Temple–Kato bounds from the top down for a quadratic-plus-quartic potential in three dimensions

(a) A particle in three dimensions has H = −∇² + V with V = r⁴/10 − r²/2 (ħ²/2m = 1). E₀ < E₁ < … are its levels among radial states. Starting from a crude lower bound on E₂, enclose E₁ and then E₀.
(b) As in (a), with V = r⁴ − r²/2.

Bounds are rounded outwards (lower ones down, upper ones up), and energy variances are rounded up. Gaps and percentages come from the rounded numbers as printed.

(a) Here ∇²ψ = ψ″ + 2ψ′/r, with weight r².

The harmonic potential V₀ = 9r²/16 has levels eₙ = (3/4)(4n + 3). Since
  V − V₀ + 17/6 = r⁴/10 − 17r²/16 + 17/6 = (1/10)(r² − 85/16)² + 17/1536 ≥ 0
min–max gives E₂ ≥ 33/4 − 17/6 = 65/12 > 16/3.

Write η for a state's mean energy and σ² for its variance. For χ = (r² − 5/2)φ with φ = e^(−3r²/8), (H − 4)χ = (r⁶/10 − 21r⁴/16 + 125r²/32 − 13/8)φ. Averaging over the normalized φ², ⟨rⁿ⁺²⟩/⟨rⁿ⟩ = 2(n + 3)/3, so ⟨r²⟩ = 2, ⟨r⁴⟩ = 20/3, ⟨r⁶⟩ = 280/9, ⟨r⁸⟩ = 560/3, ⟨r¹⁰⟩ = 12320/9 and ⟨r¹²⟩ = 320320/27. Then
  ‖χ‖² = ⟨r⁴ − 5r² + 25/4⟩ = 20/3 − 10 + 25/4 = 35/12
  (χ, (H − 4)χ) = ⟨r⁸/10 − 25r⁶/16 + 115r⁴/16 − 729r²/64 + 65/16⟩ = 56/3 − 875/18 + 575/12 − 729/32 + 65/16 = −215/288
  ‖(H − 4)χ‖² = ⟨r¹²/100 − 21r¹⁰/80 + 641r⁸/256 − 13541r⁶/1280 + 19993r⁴/1024 − 1625r²/128 + 169/64⟩ = 16016/135 − 1078/3 + 22435/48 − 94787/288 + 99965/768 − 1625/64 + 169/64 = 172481/34560
so η₁ = 4 + (−215/288)/(35/12) = 629/168 and σ₁² = (172481/34560)/(35/12) − (43/168)² < 1.65. As (H − E₁)(H − 16/3) ≥ 0, E₁ ≥ 629/168 − 1.65/(16/3 − 629/168) > 2.705.

Now E₁ ≥ 8/3 serves in Temple's inequality for the lowest level. For ψ = (1 + 2r²/3)φ with φ = e^(−r²/2), (H − 1)ψ = (r⁶/15 − 9r⁴/10 + 5r²/2 − 2)φ. Averaging over the normalized φ², ⟨rⁿ⁺²⟩/⟨rⁿ⟩ = (n + 3)/2, so ⟨r²⟩ = 3/2, ⟨r⁴⟩ = 15/4, ⟨r⁶⟩ = 105/8, ⟨r⁸⟩ = 945/16, ⟨r¹⁰⟩ = 10395/32 and ⟨r¹²⟩ = 135135/64. Then
  ‖ψ‖² = ⟨4r⁴/9 + 4r²/3 + 1⟩ = 5/3 + 2 + 1 = 14/3
  (ψ, (H − 1)ψ) = ⟨2r⁸/45 − 8r⁶/15 + 23r⁴/30 + 7r²/6 − 2⟩ = 21/8 − 7 + 23/8 + 7/4 − 2 = −7/4
  ‖(H − 1)ψ‖² = ⟨r¹²/225 − 3r¹⁰/25 + 343r⁸/300 − 143r⁶/30 + 197r⁴/20 − 10r² + 4⟩ = 3003/320 − 6237/160 + 21609/320 − 1001/16 + 591/16 − 15 + 4 = 209/160
so η = 1 + (−7/4)/(14/3) = 5/8 and σ² = (209/160)/(14/3) − (3/8)² = 39/280. Thus E₀ ≥ 5/8 − (39/280)/(8/3 − 5/8) = 7639/13720 > 0.556.

Since E₀ ≤ 5/8, also (H − 5/8)(H − E₁) ≥ 0, and χ gives Kato's E₁ ≤ 629/168 + 1.65/(629/168 − 5/8) < 4.274.

So 0.556 ≤ E₀ ≤ 0.625, a gap of 5.6% of the zero-point energy (1.23). Numerically (uncertified) E₀ ≈ 0.6086. On the same scale the lower bound misses it by 4.3%, and the upper by 1.3%. The interval 2.705 ≤ E₁ ≤ 4.274, around the numerical 3.6038, is 52% of the numerical spacing.

(b) The harmonic potential V₀ = 4r² has levels eₙ = 2(4n + 3). Since
  V − V₀ + 41/8 = r⁴ − 9r²/2 + 41/8 = (r² − 9/4)² + 1/16 ≥ 0
min–max gives E₂ ≥ 22 − 41/8 = 135/8.

For χ = (r² − 5/6)φ with φ = e^(−r²), (H − 11)χ = (r⁶ − 16r⁴/3 + 27r²/4 − 11/6)φ. Averaging over the normalized φ², ⟨rⁿ⁺²⟩/⟨rⁿ⟩ = (n + 3)/4, so ⟨r²⟩ = 3/4, ⟨r⁴⟩ = 15/16, ⟨r⁶⟩ = 105/64, ⟨r⁸⟩ = 945/256, ⟨r¹⁰⟩ = 10395/1024 and ⟨r¹²⟩ = 135135/4096. Then
  ‖χ‖² = ⟨r⁴ − 5r²/3 + 25/36⟩ = 15/16 − 5/4 + 25/36 = 55/144
  (χ, (H − 11)χ) = ⟨r⁸ − 37r⁶/6 + 403r⁴/36 − 179r²/24 + 55/36⟩ = 945/256 − 1295/128 + 2015/192 − 179/32 + 55/36 = 7/2304
  ‖(H − 11)χ‖² = ⟨r¹² − 32r¹⁰/3 + 755r⁸/18 − 227r⁶/3 + 9377r⁴/144 − 99r²/4 + 121/36⟩ = 135135/4096 − 3465/32 + 79275/512 − 7945/64 + 46885/768 − 297/16 + 121/36 = 46111/36864
so η₁ = 11 + (7/2304)/(55/144) = 9687/880 and σ₁² = (46111/36864)/(55/144) − (7/880)² < 3.28. As (H − E₁)(H − 135/8) ≥ 0, E₁ ≥ 9687/880 − 3.28/(135/8 − 9687/880) > 10.448.

Now E₁ ≥ 31/3 serves in Temple's inequality for the lowest level. For ψ = φ = e^(−5r²/6), (H − 5)ψ = (r⁴ − 59r²/18)φ. Averaging over the normalized φ², ⟨rⁿ⁺²⟩/⟨rⁿ⟩ = 3(n + 3)/10, so ⟨r²⟩ = 9/10, ⟨r⁴⟩ = 27/20, ⟨r⁶⟩ = 567/200 and ⟨r⁸⟩ = 15309/2000. Then
  (ψ, (H − 5)ψ) = ⟨r⁴ − 59r²/18⟩ = 27/20 − 59/20 = −8/5
  ‖(H − 5)ψ‖² = ⟨r⁸ − 59r⁶/9 + 3481r⁴/324⟩ = 15309/2000 − 3717/200 + 3481/240 = 10721/3000
so η = 5 − 8/5 = 17/5 and σ² = 10721/3000 − (8/5)² = 3041/3000. Thus E₀ ≥ 17/5 − (3041/3000)/(31/3 − 17/5) = 67679/20800 > 3.253.

Since E₀ ≤ 17/5, also (H − 17/5)(H − E₁) ≥ 0, and χ gives Kato's E₁ ≤ 9687/880 + 3.28/(9687/880 − 17/5) < 11.440.

So 3.253 ≤ E₀ ≤ 3.400, a gap of 4.3% of the zero-point energy (3.40). Numerically (uncertified) E₀ ≈ 3.3338. On the same scale the lower bound misses it by 2.4%, and the upper by 1.9%. The interval 10.448 ≤ E₁ ≤ 11.440, around the numerical 10.8539, is 13% of the numerical spacing.